Two unequal rooms joined by three doors

The hard box 0 < x < 17, 0 < y < 12 has a thin hard wall at x = 12, open for 0 < y < 1, 3 < y < 8 and 9 < y < 12. Bound the lowest levels of the continuum −∇².

Bounds, including those on the lowest level's shift, are rounded outwards (lower ones down, upper ones up). Gaps, percentages and the shift come from the printed numbers.

Without the wall, the first levels are 433π²/41616 = 0.1027 and 865π²/41616 = 0.2051. With the doors shut, the first is π²/72 = 0.13708. At energy E, the mode sin qy with q = mπ/12 has κ = √(q² − E), and with unit value at the wall and zero at both ends, its slope drops there by D = κ(coth 12κ + coth 5κ).

Weinstein's method lowers the levels by relaxing ψ = 0 on the wall to the single condition ∫gψ dy = 0. Take g = 1 on (1, 1.25), 2 on (1.25, 2.75), 11 on (2.75, 3), 12 on (8, 8.25), 4 on (8.25, 8.75) and 7 on (8.75, 9), so that G = ∫g sin qy dy = [cos(q) + cos(5q/4) + 9 cos(11q/4) − 11 cos(3q) + 12 cos(8q) − 8 cos(33q/4) + 3 cos(35q/4) − 7 cos(9q)]/q. At E = 0.124:

m | κ | D | G | G²/D ≤
1 | 0.2355i | −0.6236 | 8.852 | −125.6
2 | 0.3875 | 0.7915 | −0.947 | 1.2
3 | 0.7020 | 1.4053 | 7.3072 | 38.0
4 | 0.9862 | 1.973 | 6.517 | 21.6
5 | 1.2607 | 2.521 | −6.236 | 15.5
6 | 1.531 | 3.062 | 1.229 | 0.5
7 | 1.7984 | 3.597 | −1.660 | 0.8
8 | 2.0646 | 4.129 | −7.149 | 12.4
9 | 2.3297 | 4.659 | 3.851 | 3.2
10 | 2.594 | 5.188 | 1.217 | 0.3

The later terms add at most 18.3, for a total of at most −13.8. A negative total means that the constraint removes the one level below E, so λ₁ ≥ 0.124. From above, let ψ solve −∇²ψ = Eψ in each room. Across the doors it is piecewise linear, with 0 at the ends and 0 at 0.5, 3 at 3.5, 6 at 5.5, 4 at 7.5, 2 at 9.5 and 1 at 10.5. Its transform is F = [−6 sin(3q) + 9/2 sin(7q/2) + 5/2 sin(11q/2) + 7 sin(15q/2) − 8 sin(8q) − 4 sin(9q) + 5 sin(19q/2) − 1/3 sin(21q/2)]/q². At E = 0.127:

m | κ | D | F | F²D ≤
1 | 0.241787i | −0.8959 | 20.905 | −391.5
2 | 0.3836 | 0.7842 | 1.380 | 1.5
3 | 0.6999 | 1.401 | −9.769 | 133.8
4 | 0.98469 | 1.969 | −5.102 | 51.3
5 | 1.2596 | 2.519 | 4.600 | 53.4
6 | 1.530 | 3.060 | −0.240 | 0.2
7 | 1.7976 | 3.595 | 0.176 | 0.2
8 | 2.064 | 4.128 | 2.9615 | 36.3
9 | 2.329 | 4.658 | −1.839 | 15.8
10 | 2.5936 | 5.187 | −0.281 | 0.5

The later terms add at most 68.5, for a total of at most −30. This has the sign of ∫|∇ψ|² − Eψ², so λ₁ ≤ 0.127. With several functions of each kind the sums become matrices, whose negative eigenvalues count the levels. The first row below starts afresh, with a constant g on each piece of wall and a single hat function in each door, and later rows subdivide these, most finely near the wall's tips.

functions g, ψ | λ₁ | λ₂ | λ₃ | λ₄ | λ₁'s gap/shift | time
2, 3 | 0.1237 to 0.1289 | 0.258 to 0.287 | 0.3374 to 0.3412 | 0.3840 to 0.3926 | 45% | 0.1 s
10, 10 | 0.12508 to 0.12594 | 0.2652 to 0.2699 | 0.3379 to 0.3387 | 0.3858 to 0.3872 | 7.4% | 0.2 s
18, 23 | 0.12531 to 0.12551 | 0.2664 to 0.2675 | 0.3381 to 0.3383 | 0.3861 to 0.3865 | 1.7% | 0.2 s
38, 50 | 0.125391 to 0.125413 | 0.2668 to 0.2670 | 0.3381 to 0.3382 | 0.3862 to 0.3864 | 0.19% | 0.5 s

The shift of λ₁ from the shut room is 0.01166 to 0.01169, and the table divides by the first. That is 34% of what removing the wall would give, with 75% of it open.